Bound states of a tree with three attractive vertices and four leads

The wires are AB, AD, BC, BE, EF, FG, FH, GI, IJ, IK, JL, JM, KN of length 1. Half-infinite leads start at F, I, L and M. A continuous ψ has the energy ∫ψ′² + Σαψ(vertex)², with α = −1/2 at C, K and M; α = 0 at D, F, J and N; α = 1 at B, G and H; α = 2 at I; α = 3 at A, E and L. Count the levels λ = −κ² below the continuum, and bound them.

Bounds on λ and κ are rounded outwards (lower ones down, upper ones up).

For given vertex values, named after the vertices, the least energy is approached with ψ linear on the wires and nearly constant on the leads:

5A² + 4B² + C²/2 + D² + 5E² + 3F² + 3G² + 2H² + 5I² + 3J² + 3K²/2 + 4L² + M²/2 + N² − 2AB − 2AD − 2BC − 2BE − 2EF − 2FG − 2FH − 2GI − 2IJ − 2IK − 2JL − 2JM − 2KN
= (1/2)(C − 2B)² + (D − A)² + 4(A − B/4)² + (7/4)(B − 4E/7)² + (31/7)(E − 7F/31)² + 2(H − F/2)² + (141/62)(F − 62G/141)² + (361/141)(G − 141I/361)² + 4(L − J/4)² + (1/2)(M − 2J)² + (3/4)(J − 4I/3)² + (3548/1083)(I − 1083K/3548)² + (4239/3548)(K − 3548N/4239)² + (691/4239)N².

No square is negative, so nothing lies below zero.

Cutting every wire at its midpoint lowers all levels, and forcing ψ = 0 at a vertex's neighbours raises the lowest. Either way, each attractive vertex is left at the centre of a star, whose κ solves one equation.

vertex | cut star | pinned star
C | κ[tanh(κ/2)] = 1/2, κ ≤ 1.044 | unbound: Σ1/ℓ = 1 ≥ 1/2
K | κ[2 tanh(κ/2)] = 1/2, κ ≤ 0.723 | unbound: Σ1/ℓ = 2 ≥ 1/2
M | κ[1 + tanh(κ/2)] = 1/2, κ ≤ 0.416 | unbound: Σ1/ℓ = 1 ≥ 1/2

So the stars only exclude levels below −1.09.

With R the inverse of the zero-energy form's matrix, changing one α by −1/Rᵥᵥ makes that form singular, and a level passes through zero.

vertex | α | Rᵥᵥ | the count becomes
A | 3 | 201/691 | 1 for α < −88/201 ≈ −0.438
B | 1 | 452/691 | 1 for α < −239/452 ≈ −0.529
C | −1/2 | 4.616 | 1 for α < about −0.717
D | 0 | 892/691 | 1 for α < −691/892 ≈ −0.775
E | 3 | 175/691 | 1 for α < −166/175 ≈ −0.949
F | 0 | 372/691 | 1 for α < −691/372 ≈ −1.86
G | 1 | 705/1382 | 1 for α < −677/705 ≈ −0.960
H | 1 | 877/1382 | 1 for α < −505/877 ≈ −0.576
I | 2 | 0.7836 | 1 for α < about 0.724
J | 0 | 2.726 | 1 for α < about −0.367
K | −1/2 | 5.135 | 1 for α < about −0.695
L | 3 | 581/1382 | 1 for α < 361/581 ≈ 0.621
M | −1/2 | 12.91 | 1 for α < about −0.577
N | 0 | 6.135 | 1 for α < about −0.163